Gap of an XYZ ferromagnet at its factorizing field on the dice lattice

Spins ½ sit on the dice lattice (each hub site has 6 neighbours; each rim site has 3 neighbours). H sums a term h over the bonds: P + 2Q, where P projects on 3|↑↑⟩ − 4|↓↓⟩ and Q on the singlet. Bound the least nonzero level Δ in the limit of large tori.

All bounds are rounded outwards (lower ones down, upper ones up). The percentage width comes from the printed bounds.

In Pauli matrices, h = 3/4 − (37/50)XX′ − (13/50)YY′ − (1/4)ZZ′ − (7/100)(Z + Z′). The two uniform products of |↑⟩ ± (√3/2)|↓⟩ have zero energy, and overlap by 1/7 per site.

Upper bounds. Call one ground state's spin 0 and the orthogonal spin 1. Then h gives 01 the energy 37/25 and 11 the energy 1/25, with amplitude −13/25 for 01 ↔ 10 and −2√3/25 for 01 ↔ 11. Waves of a few flips become orthogonal to both ground states on large tori. One flip spread evenly over all sites costs 4 × 24/25 = 96/25. The normalized uniform waves of one flip on hub sites, one flip on rim sites and two on bonds have the matrix [[222/25,−39√2/25,−6√2/25], [−39√2/25,111/25,−6/25], [−6√2/25,−6/25,52/5]], whose lowest level gives Δ ≤ 3.513. The best one-flip Bloch wave found gives Δ ≤ 3.54. Bloch waves of all configurations within 1, 2 moves of one flip (9, 45 per cell, 0.02 s) give 3.513, 3.510, and 99.6% of the best one's weight is on single flips. Allowing up to 4 moves gains nothing in the first 4 digits.

Lower bounds come from H² ≥ γH. In H², products of disjoint bonds are ≥ 0, and adjacent ones obey {h,h′} ≥ −c(h + h′), with c set by the worse parity sector of three spins:
on ↓↑↑, ↑↓↑, ↑↑↓, ↓↓↓: h + h′ = [[34,−25,0,−12], [−25,50,−25,0], [0,−25,34,−12], [−12,0,−12,32]]/25, {h,h′} = [[450,−850,769,−492], [−850,1250,−850,600], [769,−850,450,−492], [−492,600,−492,512]]/625, c = 319/850
Also h ≤ h² ≤ 2h. So each bond is left with γ = 1 − 7 × 319/850 ≈ −1.6, which proves nothing.

Knabe's argument squares the star of bonds at each site, which counts each adjacent pair once and each h² twice. The star of 6 at hub sites has gap ≥ 1.257 and the star of 3 at rim sites has gap ≥ 1.143 (a root of 625x³ − 5000x² + 11201x − 7206). Then each bond is left with γ = 1.257 + 1.143 − 2, and Δ ≥ 2/5.
The squares of bonds have gap ≥ 1.717 (a root of 625x³ − 6875x² + 21152x − 19216). Square each instead, correct the count of h², and pay c for the adjacent pairs left over. Then each bond is left with γ = 2 × 1.717 − 2 − 3 × 319/850, and Δ ≥ 0.308.

A semidefinite program instead splits H² − γH, sharing out its nearby products and each P and Q among clusters so that every cluster's operator is ≥ 0:
clusters added | shapes so far | unknown weights | Δ ≥ | seconds
three connected sites | 3 | 6 | fails (≈ −0.89) | 0.02
a site with its neighbours and all their mutual bonds | 5 | 13 | 1.16 | 0.1
loops of 4 and 6 sites | 7 | 24 | 2.92 | 0.2
all connected sets of 4 | 13 | 66 | 3.01 | 0.3
all connected sets of 5 | 40 | 376 | 3.34 | 1
two loops with a common bond, up to 7 sites | 42 | 408 | 3.420 | 1
Without the products of disjoint bonds, the last row would give 1.22.

So 3.420 ≤ Δ ≤ 3.510, a width of 2.6% of the upper bound.